Onsager's bound for 26 line charges in a round harmonic trap

26 classical line charges (or point vortices) move in a plane: 12 of kind A (charge q = 2, stiffness s = 1), 4 of kind B (charge q = 1, stiffness s = 6) and 10 of kind C (charge q = 1, stiffness s = 8). A pair at distance r has the energy −qq′ ln r, and the trap gives each particle qsρ²/2, where ρ is its distance from the centre. Enclose the lowest energy E₀.

Bounds are rounded outwards (lower ones down, upper ones up). Percentage gaps come from the printed bounds.

Onsager's idea is to smear each charge over a disc of radius a. By Newton's theorem that can only lower the repulsions, and it adds the self-energy q²(1/8 − ½ ln a). The result is a charged fluid, whose energy is convex in its density, so it can't lie below the fluid's equilibrium.

The fluid. A layer that encloses the charge y balances at ρ² = y/s, and adds (y/2)(1 − ln(y/s)) per unit charge, whose integral is y²(3/8 − ¼ ln(y/s)). Stiffer kinds lie inside, with empty gaps between them.
kind | y | ρ | energy
C | 0 to 10 | 0 to 1.118 | 31.921
B | 10 to 14 | 1.291 to 1.528 | 7.253
A | 14 to 38 | 3.742 to 6.164 | −715.855
The total is −676.681.

Smearing also raises a particle's trap energy by (1/4)qsa². The two costs are least at a² = q/s, when the disc has the fluid's density, and then total q²(3/8 − ½ ln a). The table uses the unrounded a.
kind | a | cost each | cost in all
A | 1.4142 | 0.80685 | 9.682
B | 0.4082 | 0.82294 | 3.292
C | 0.3536 | 0.89486 | 8.949
Subtracting 21.923 gives E₀ ≥ −698.61.

The best of 300 numerical descents gives −698.61 ≤ E₀ ≤ −697.36. Its particles lie at these ρ:
kind | fluid | crystal | 2a | median distance to the nearest particle of any kind
A | 3.74–6.16 | 12 at 4.99–5.00 | 2.83 | 2.59
B | 1.29–1.53 | 4 at 1.33–1.35 | 0.82 | 0.74
C | 0.00–1.12 | 1 at 0.18, 4 at 0.55–0.65, 5 at 0.94–0.96 | 0.71 | 0.61

Overlapping discs account for 1.6% of the gap (uncertified, from unrounded values): 12 AA pairs within 2.83, the closest at 2.56 (0.8%); 2 BC pairs within 0.76, the closest at 0.70 (under 0.1%) and 14 CC pairs within 0.71, the closest at 0.59 (0.8%). The rest is the smeared crystal's energy above the fluid's. Relative to Σq² = 62, the gap is 2.0%. Other shapes, each at its best size, do no better:
smearing | lower bound | gap
hollow rings | −701.60 | 6.8%
Gaussian clouds | −699.80 | 3.9%
discs of one radius, 0.696 | −711.2 | 22%